Certifying the spin gap of 7-azaindole in the Hubbard model

The molecule is C₇H₆N₂, with the SMILES c1cnc2[nH]ccc2c1. Its nine heavy atoms, numbered in that order, have one π orbital each, and the 10 bonds are 1–2–…–9, 1–9 and 4–8. The Hamiltonian is H = −t Σ hᵢⱼ + Σ εᵢnᵢ + U Σ nᵢ↑nᵢ↓, where hᵢⱼ = Σσ (c†ᵢσ cⱼσ + h.c.) hops along a bond. Here t = 1 and U = 1, so energies are in units of t. The site energy εᵢ is −0.5 on nitrogen 3, −2 on nitrogen 5, and 0 elsewhere.

For 10 π electrons in this finite lattice model, E(S) is the lowest energy with total spin S. Which spin lies lowest, and by how much?

Bounds are rounded outwards (lower ones down, upper ones up). Gaps and percentages come from the rounded numbers.

The Hückel levels are −2.955, −1.952, −1.444, −0.942, −0.626, 0.742, 1.134, 1.433 and 2.110, so 10 free electrons close a shell below a gap of 1.368. Atom by atom, the frontier orbitals are (0.02, 0.34, 0.19, −0.32, −0.16, 0.55, 0.51, −0.23, −0.33) at −0.626 and (0.14, 0.43, −0.46, 0.14, 0.10, −0.41, 0.20, 0.26, −0.53) at 0.742. The table has the first four of the five possible spins.

S | multiplets | free electrons | E(S) ≤ (Lanczos vector)
0 | 5,292 | −15.84 | −13.068
1 | 7,560 | −14.47 | −11.836
2 | 2,700 | −12.39 | −10.083
3 | 315 | −9.52 | −7.733

The trial states suggest Δ = E(1) − E(0) ≈ 1.232, but a positive lower bound on Δ needs a lower bound on E(1) above −13.068. We minimize ⟨H⟩ over moments for which ⟨A†B⟩ is a positive semidefinite matrix, and verify the dual solution in interval arithmetic. The sector enters as ⟨A†Z⟩ = 0 for Z = Σnᵢ − 10 and the total Sᶻ − S and S⁺, which annihilate a multiplet's top state. Rung 0 draws A and B from 1, cᵢσ, nᵢ, nᵢ↑nᵢ↓, cᵢ↑cᵢ↓ and the spins Sᵢ, and each later rung adds a family, all together with adjoints, spin-rotated images and i ↔ j.

rung | added | moments | seconds | E(0) ≥ | E(1) ≥ | Δ ≥ | Δ ≤
0 | – | 270 and 495 | 0.3 | −14.820 | −13.404 | −0.336 | 2.984
1 | nᵢ↓cᵢ↑ on the 9 atoms | 378 and 711 | 0.4 | −13.149 | −12.045 | 1.023 | 1.313
2 | Sᶻᵢcⱼ↑ + S⁻ᵢcⱼ↓ on the 10 bonds | 825 and 1644 | 3.3 | −13.105 | −11.927 | 1.141 | 1.269
3 | c†ⱼ↓cᵢ↑cᵢ↓ on the 10 bonds | 1528 and 3102 | 15 | −13.102 | −11.914 | 1.154 | 1.266
4 | c†ᵢσ cⱼσ′ and cᵢσ cⱼσ′ on the 10 bonds | 1948 and 4261 | 31 | −13.094 | −11.898 | 1.170 | 1.258

Rung 1 is the first to prove Δ > 0, and the last bracket is 7.1% as wide as the expected gap. For the other spins, rung 0 without the condition on S⁺ gives E(S) ≥ −11.370 for all S ≥ 2. So the ground state is a singlet, and these bounds put every other spin at least 1.170 higher. The differences of each rung's two lower bounds, 1.104, 1.178, 1.188 and 1.196 from rung 1 on, are only estimates. At rung 2, a rotation-invariant mixture with only ⟨S²⟩ ≥ 2 has 825 moments and gives E(1) ≥ −13.105, a loss of 1.178. Keeping Sᶻ = 1 but dropping the condition on S⁺ gives −11.927, with no loss at these digits.

Some uncertified moments at rung 4, beside the trial states', are:

moment | S = 0, optimum | S = 0, trial | S = 1, optimum | S = 1, trial
⟨Sᶻ₁⟩ | 0.000 | 0.000 | 0.015 | −0.012
⟨Sᶻ₂⟩ | 0.000 | 0.000 | 0.141 | 0.149
⟨Sᶻ₃⟩ | 0.000 | 0.000 | 0.145 | 0.146
⟨Sᶻ₄⟩ | 0.000 | 0.000 | 0.040 | 0.027
⟨Sᶻ₅⟩ | 0.000 | 0.000 | 0.032 | 0.027
⟨Sᶻ₆⟩ | 0.000 | 0.000 | 0.224 | 0.240
⟨Sᶻ₇⟩ | 0.000 | 0.000 | 0.153 | 0.164
⟨Sᶻ₈⟩ | 0.000 | 0.000 | 0.039 | 0.034
⟨h₁₂⟩ | 1.254 | 1.253 | 1.363 | 1.414
⟨h₁₉⟩ | 1.377 | 1.384 | 1.149 | 1.173
⟨h₂₃⟩ | 1.343 | 1.350 | 0.857 | 0.800
⟨h₃₄⟩ | 1.170 | 1.169 | 1.189 | 1.233
⟨h₄₅⟩ | 0.848 | 0.847 | 0.778 | 0.766
⟨h₄₈⟩ | 1.085 | 1.093 | 1.023 | 1.045
⟨h₅₆⟩ | 0.882 | 0.879 | 0.946 | 0.963
⟨h₆₇⟩ | 1.570 | 1.580 | 0.899 | 0.847
electrons per orbital at −0.942 | 1.980 | 1.987 | 1.885 | 1.950
electrons per orbital at −0.626 | 1.968 | 1.982 | 1.111 | 1.046
electrons per orbital at 0.742 | 0.037 | 0.019 | 0.925 | 0.979
electrons per orbital at 1.134 | 0.020 | 0.014 | 0.071 | 0.024